Moment hierarchy for the mixed-spin (1, 3/2) Heisenberg model on a bond-depleted simple cubic lattice, J = (−1, 0.5)

Spins 1 (A sites) and 3/2 (B sites) sit on an infinite simple cubic lattice with 1/4 of its bonds removed. Its 3D cell has four sites (A, B1 to B3), and B1(0,1,1) is B1 shifted by (0,1,1) cells. Each cell's nine bonds form two symmetry classes:
class 1, J₁ = −1: A–B1, A–B1(0,1,1), A–B2, A–B2(−1,−1,0), A–B3(−1,0,0), A–B3(0,0,1) (making separate nets)
class 2, J₂ = 0.5: B1–B2(0,−1,0), B1–B3, B2–B3 (making chains)
H = Σ J Sᵢ·Sⱼ counts each bond once, with ħ = 1. Bound the ground-state energy per site, e.

Bounds and proved ranges are rounded outwards (lower ends down, upper ends up). Gaps and percentages come from the printed numbers.

Let c₁, c₂ be the means of ⟨S·S⟩ over each class. Then e = −1.5 c₁ + 0.375 c₂. Adding angular momenta shows −c₁ ≥ −3/2 on a bond and 2c₂ ≥ −6 on a two-arm star (B1, B3, B2(0,−1,0)). Multiplying by 1.5 and 0.1875 and summing gives e ≥ −3.3750.

Any state bounds e from above. These repeat a unit along the given cell vectors, perhaps with commuting or disjoint gates on top, so that interval arithmetic can evaluate them on the infinite lattice.
optimized unit | repeated by | e ≤
eight unentangled spins | (1,1,0) (1,0,1) (0,1,1) | −3.0937
eight spins with 18 commuting gates exp(−iθSᶻSᶻ), one a bond, in local axes | (1,1,0) (1,0,1) (0,1,1) | −3.1573
two 8-site clusters | (1,2,1) (1,0,1) (1,0,−1) | −3.1509
one 8-site cluster joined by three 2-site gates | (1,1,0) (1,0,1) (0,1,1) | −3.1642

The matrix ⟨P†Q⟩ over any list of operators is positive semidefinite in every state. A ground state averaged over symmetries keeps its energy, so entries can be equated under translations and 6 point operations, and many vanish or coincide by spin symmetries and time reversal. Optimizing over the remaining entries, or moments, is a semidefinite program, whose dual certificate is verified in interval arithmetic. Lists are centred on A and B1, with 1 included, and reach is the sum of an operator's sites' distances from the centre, in bonds. For example, with A, B1, B2 as sites 0 to 2, the matrix's real part, summed over components, includes
P \ Q | S₀ | S₁ | S₂ | iS₀×S₁ | iS₀×S₂
S₀ | 2 | c₁ | c₁ | −c₁ | −c₁
S₁ | c₁ | 15/4 | ⟨S₁·S₂⟩ | c₁ | 0
S₂ | c₁ | ⟨S₁·S₂⟩ | 15/4 | 0 | c₁
iS₀×S₁ | −c₁ | c₁ | 0 | 15/2 − c₁ − ⟨(S₀·S₁)²⟩ | 2⟨S₁·S₂⟩ − Re⟨(S₀·S₁)(S₀·S₂)⟩
iS₀×S₂ | −c₁ | 0 | c₁ | 2⟨S₁·S₂⟩ − Re⟨(S₀·S₁)(S₀·S₂)⟩ | 15/2 − c₁ − ⟨(S₀·S₂)²⟩

rung | operators added (how many at each centre) | moments | e ≥ | relative gap to −3.1642 | uncertified c₁, c₂ | seconds
1 | Sᵢ to reach 1 (7+5) | 9 | −5.5142 | 74% | 2.74, −3.75 | <0.1
2 | Sᵢ to reach 2 (22+18) | 49 | −5.5142 | 74% | 2.74, −3.75 | <0.1
3 | Sᵢ·Sⱼ on bonds to reach 3 (24+20) | 137 | −5.5142 | 74% | 2.74, −3.75 | <0.1
4 | Sᵢ×Sⱼ on bonds to reach 3 (24+20) | 292 | −3.2273 | 2.0% | 1.48, −2.70 | 0.1
5 | rank-2 SᵢSⱼ on bonds to reach 3 (24+20) | 292 | −3.2273 | 2.0% | 1.48, −2.70 | 0.1
6 | products of spins two steps apart to reach 2 (90+57) | 980 | −3.2091 | 1.4% | 1.48, −2.65 | 0.8
7 | three-spin products to reach 2 (60+24) | 1058 | −3.2048 | 1.3% | 1.48, −2.64 | 0.9
8 | Sᵢ to reach 4 (123+113); Sᵢ×Sⱼ on bonds to reach 5 (78+62) | 3985 | −3.1829 | 0.59% | 1.47, −2.60 | 29
Rank 2 is the symmetric traceless part of the tensor product, and pairs two steps apart get all three products. Three-spin products live on connected triples, as Sᵢ(Sⱼ·Sₖ) and Sᵢ·(Sⱼ×Sₖ). The levels of a bond require −c₁ ≥ −1.5, but rungs 1, 2 and 3 have −2.74, −2.74 and −2.74. Rung 4 has −1.48.

Starting from rung 7's −3.2048, each group of operators is either dropped or extended by one shell, and the extensions' gains were used to choose rung 8:
operators | e ≥ if dropped | next reach (how many) | moments | e ≥ if extended
Sᵢ | −3.2310 | 3 (60+50) | 1430 | −3.1936
Sᵢ·Sⱼ on bonds | −3.2065 | 5 (78+62) | 1730 | −3.2042
Sᵢ×Sⱼ on bonds | −3.2152 | 5 (78+62) | 2402 | −3.1948
rank-2 SᵢSⱼ on bonds | −3.2048 | 5 (78+62) | 3074 | −3.2048
products of spins two steps apart | −3.2095 | not run | – | –
three-spin products | −3.2091 | 3 (132+88) | 1839 | −3.2008
Dropping Sᵢ costs most, 0.0262 or 65% of that rung's gap. Of the extensions that were run, that of Sᵢ gains most, 0.0112 or 28% of that rung's gap. Adding Sᵢ×Sⱼ on bonds gained 2.2869 at first, but only 0.0104 of that is lost by dropping them now.

Rung 8 raises the −3.3750 worked out above to −3.1829, with a separate certificate that isn't printed. So −3.1829 ≤ e ≤ −3.1642, which is 0.0705 to 0.0892 below the unentangled state's −3.0937. Quantum Monte Carlo on 864 sites at temperature 1/20 gives an uncertified −3.1723 ± 0.0007, 57% of the way from the lower bound to the upper. Minimizing and maximizing a mean under rung 7 and e ≤ −3.1642 bounds it too.
symmetry-averaged mean | rung 8, uncertified | best trial state | proved range
c₁ | 1.472 | 1.472 | ≥ 1.419
c₂ | −2.600 | −2.551 | −2.761 to −2.440
S·S on A–B3 (2 steps) | −1.556 | not run | −1.731 to −1.398
S·S on A–B1(0,1,0) (2 steps) | −1.519 | not run | −1.666 to −1.387
S·S on A–A(1,0,0) (3 steps) | −1.022 | not run | −1.240 to −0.854
S·S on A–A(0,1,0) (3 steps) | −1.025 | not run | −1.349 to −0.705
S·S on A–B3(−1,0,1) (4 steps) | −1.475 | not run | not run

At other values of J₂, rung 7 and a state with commuting gates, its repeating unit and angles chosen afresh for each row, give these bounds, beside the rung's uncertified means:
J₂ | e ≥ | e ≤ | relative gap | c₁ | c₂ | S·S on A–B3
−0.1 | −2.4188 | −2.4187 | 0.0041% | 1.50 | 2.25 | 1.50
0.1 | −2.4327 | −2.4224 | 0.43% | 1.50 | −2.48 | −1.60
0.3 | −2.8130 | −2.7835 | 1.1% | 1.49 | −2.58 | −1.60
0.7 | −3.6036 | −3.5383 | 1.8% | 1.47 | −2.68 | −1.58
0.9 | −4.0070 | −3.9237 | 2.1% | 1.46 | −2.70 | −1.57
1.3 | −4.8234 | −4.7025 | 2.6% | 1.44 | −2.74 | −1.55